Boundary terms in a cluster bound for the extended Hubbard model of poly(p-phenylene methine)

An infinite chain of C7H5 units is modelled by one π orbital on each of the sites A, B, C, D, E, F, G (carbon). Each cell's bonds, with the far end's cell offset in brackets, are of three types:
  α: A–B, A–F, C–D, D–E, with t = 2.4
  β: B–C, E–F, with t = 2.4
  γ: D–G, G–A(1), with t = 2.2
Coordination numbers are 3 for A and D, and 2 for B, C, E, F and G.

  H = Σ_bonds [−t T_ij + V q_i q_j] + Σ_sites (U/2) q_i²,

with T_ij = Σ_σ (c†_iσ c_jσ + h.c.) and q_i = n_i − 1. Here V = 3 and U = 10. Energies are in eV. There are n = 8/7 electrons per site, or 8 per cell (the neutral chain has 7 per cell, so it is doped), and e is the ground-state energy per site.

Take the cluster B0 C0 D0 E0 F0 G0, with sites numbered 1 to 6 in that order. Sites are named by position, so B1 is site B of cell 1. Which equalities between the means of equivalent operators raise its lower bound on e most, once the weights of H's own terms are optimized?

Bounds are rounded outwards (lower ones down, upper ones up). Gaps and percentages come from the printed numbers.

Averaging a ground state over the lattice's symmetries keeps its energy and gives equivalent terms equal means. The equivalent sites are A ~ D and B ~ C ~ E ~ F. So if a cluster operator h has the same total coefficient, for each type of term, as one cell of H − μ Σ q_i, then 7e − μ = ⟨h⟩, which is at least the lowest level λ of h over all sectors of particle number and Sᶻ. Each bound has its own best μ, and a cluster's means refer to a mixture of the lowest states of h with the right density. The cluster has the bonds α 23 34, β 12 45, γ 36. Equal weights give
  h = −4.8(T_23 + T_34) − 2.4(T_12 + T_45) − 4.4 T_36 + 10 q_3² + 5(q_1² + q_2² + q_4² + q_5² + q_6²) + 6(q_2 q_3 + q_3 q_4 + q_3 q_6) + 3(q_1 q_2 + q_4 q_5) − μ[2 q_3 + (q_1 + q_2 + q_4 + q_5 + q_6)],
and e ≥ −1.7176 at μ ≈ 3.08. The largest sector has 400 states. Some of the means that should agree are (uncertified)
  q_1² 0.304, q_2² 0.379;
  q_1 0.205, q_2 0.055.
The optimized weights, at μ = 3.37, round to
  h = −9.6(T_23 + T_34)/2 − 4.8(T_12 + T_45)/2 − 4.4 T_36 + 10 q_3² + 4.84(q_1² + q_5²)/2 + 15.16(q_2² + q_4²)/2 + 5 q_6² + 12(q_2 q_3 + q_3 q_4)/2 + 6(q_1 q_2 + q_4 q_5)/2 + 6 q_3 q_6 − 6.74 q_3 − 3.91(q_1 + q_5)/2 − 9.57(q_2 + q_4)/2 − 3.37 q_6.
With 0, 1, 2, … electrons the lowest levels are about 82.59, 44.29, 19.24, 5.67, −3.30, −9.91, −14.965, −14.968, −13.54, −10.62, −4.78, 9.70, 35.41. The proved minimum gives e ≥ [−14.9676 + 3.37]/7 = −1.6568.

Upper bounds come from trial states. Uncorrelated sites, filled at random so as to minimize just the on-site terms, have energy 269/343. A Hartree–Fock state (local spins up to 0.27, hardly any net spin) gives e ≤ −1.1122. Matrix-product states of bond dimension 16, 40 and 100 give e ≤ −1.3412, −1.3980 and −1.4085. A gap is the distance from a lower bound to −1.4085, relative to the energy 269/343 + 1.4085 ≈ 2.1928 gained over the uncorrelated sites.

If operators O₁ and O₂ are equivalent in the lattice, a multiple of O₁ − O₂ may be added to h, and the best one forces ⟨O₁⟩ = ⟨O₂⟩. Below, operators are averaged over the permutations generated by (1 5)(2 4). We write S_i for the spin at i, X_ij = Σ_σ (c†_iσ c_jσ + h.c.)(n_i,−σ − ½), Y_ij = Σ_σ (c†_iσ c_jσ + h.c.)(n_i,−σ − n_j,−σ)², S_ij = ½ c†_i σ c_j + h.c. (σ being the Pauli matrices) and R_kij = c†_k↑ c†_k↓ (c_i↓ c_j↑ + c_j↓ c_i↑) + h.c. For the five types of operator whose means disagree most, among simple ones on up to three orbitals, imposing just the most violated relation gives
  T_15 − T_24, with mean 0.559: e ≥ −1.6306;
  Y_15 − Y_24, with mean 0.263: e ≥ −1.6354;
  q_2² T_15 − q_1² T_24, with mean 0.230: e ≥ −1.6249;
  S_2·S_14 − S_1·S_25, with mean 0.191: e ≥ −1.6332;
  R_125 − R_214, with mean 0.189: e ≥ −1.6221.
Each step below makes such trials and keeps the best, reoptimizing all coefficients. An arrow is a translation, and ~ another symmetry.
step | O₁ | O₂ | their sites | ⟨O₁⟩, ⟨O₂⟩ before | both after | lower bound | its rise as a share of the starting gap
1 | R_125 | R_214 | B0 C0 F0 ~ C0 B0 E0 | 0.187, −0.002 | 0.060 | −1.6221 | 14%
2 | q_2 q_4 | q_1 q_5 | C0 E0 ~ B0 F0 | 0.027, −0.009 | 0.021 | −1.6188 | 1.3%
3 | q_2² T_15 | q_1² T_24 | C0 B0 F0 ~ B0 C0 E0 | 0.102, 0.072 | 0.089 | −1.6169 | 0.8%
4 | q_1² T_25 | q_2² T_14 | B0 C0 F0 ~ C0 B0 E0 | −0.136, −0.160 | −0.153 | −1.6147 | 0.9%
5 | X_12 | X_21 | B0 C0 ~ C0 B0 | 0.127, 0.101 | 0.114 | −1.6131 | 0.6%
6 | S_1·S_45 | S_2·S_45 | B0 E0 F0 ~ C0 E0 F0 | 0.023, 0.010 | 0.015 | −1.6127 | 0.2%
7 | X_24 | X_15 | C0 E0 ~ B0 F0 | 0.053, 0.044 | 0.050 | −1.6120 | 0.3%
8 | Y_24 | Y_15 | C0 E0 ~ B0 F0 | 0.086, 0.071 | 0.081 | −1.6115 | 0.2%
9 | S_2·S_14 | S_1·S_25 | C0 B0 E0 ~ B0 C0 F0 | −0.094, −0.101 | −0.098 | −1.6113 | 0.1%
10 | q_2 S_4·S_5 | q_1 S_4·S_5 | C0 E0 F0 ~ B0 E0 F0 | −0.058, −0.061 | −0.059 | −1.6111 | 0.1%
11 | q_1 T_25 | q_2 T_14 | B0 C0 F0 ~ C0 B0 E0 | −0.086, −0.090 | −0.088 | −1.6110 | 0.04%
12 | X_25 | X_14 | C0 F0 ~ B0 E0 | −0.041, −0.045 | −0.043 | −1.6108 | 0.1%
13 | q_1 T_45 | q_2 T_45 | B0 E0 F0 ~ C0 E0 F0 | 0.197, 0.190 | 0.193 | −1.6106 | 0.1%

At step 3 the largest mismatch, 0.034 between T_15 and T_24, would have gained 0.0004, against 0.0019 for the one kept.

Optimizing the weights of H's terms imposes 2 relations and gives −1.6568. Whole families, with P_ij = c†_i↑ c†_i↓ c_j↓ c_j↑ + h.c., add to that:
family | more relations | lower bound | share of that gap closed
+ q_k² T_ij | 3 | −1.6188 | 15%
+ R_kij | 3 | −1.6216 | 14%
+ T_ij | 1 | −1.6306 | 11%
+ S_k·S_ij | 3 | −1.6307 | 11%
+ q_k T_ij | 3 | −1.6343 | 9.1%
+ Y_ij | 1 | −1.6354 | 8.6%
+ q_k S_i·S_j | 3 | −1.6368 | 8.1%
+ q_i q_j | 1 | −1.6404 | 6.6%
+ X_ij | 3 | −1.6465 | 4.1%
+ q_i q_j² | 3 | −1.6510 | 2.3%
+ q_k² S_i·S_j | 3 | −1.6526 | 1.7%
+ S_i·S_j | 1 | −1.6533 | 1.4%
+ q_k q_i q_j | 1 | −1.6546 | 0.9%
+ P_ij | 1 | −1.6558 | 0.4%
+ q_i² q_j² | 1 | −1.6563 | 0.2%
+ the families on up to two orbitals together | 12 | −1.6136 | 17%
+ the families on up to three orbitals together | 31 | −1.6101 | 19%
The first eight families' largest mismatches at the optimized weights are q_2² T_15 0.226 against q_1² T_24 −0.004; R_125 0.187 against R_214 −0.002; T_15 0.551 against T_24 −0.008; S_2·S_14 −0.011 against S_1·S_25 −0.202; q_2 T_14 −0.057 against q_1 T_25 −0.170; Y_15 0.253 against Y_24 −0.010; q_2 S_4·S_5 −0.045 against q_1 S_4·S_5 −0.090; q_2 q_4 0.038 against q_1 q_5 −0.032.
The last row took 0.7 s from a warm start, and the 13 chosen relations reach 99% of its gain over their starting point.

The gap 0.2016 of the best bound splits among the terms of H by the difference of their uncertified means:
term | coefficient per site | mean in the bound | in the best trial state | part of the gap
q_i² on A and D | 10/7 | 0.4079 | 0.3824 | −0.036
q_i² on B, C, E and F | 20/7 | 0.3357 | 0.3354 | −0.001
q_i² on G | 5/7 | 0.3652 | 0.4286 | 0.045
T_ij on α bonds | −48/35 | 0.9029 | 0.9677 | −0.089
q_i q_j on α bonds | 12/7 | −0.1022 | −0.1145 | −0.021
T_ij on β bonds | −24/35 | 1.3822 | 1.2483 | 0.092
q_i q_j on β bonds | 6/7 | −0.1701 | −0.1433 | 0.023
T_ij on γ bonds | −22/35 | 1.2381 | 0.9951 | 0.153
q_i q_j on γ bonds | 6/7 | −0.1485 | −0.1067 | 0.036

Result: −1.6101 ≤ e ≤ −1.4085 eV, a gap of 9.2%. The lower bound comes from adding the families on up to three orbitals together, by a separate certificate that is not shown. The best mean-field energy found, −1.1122, is too high by 0.2963 to 0.4979.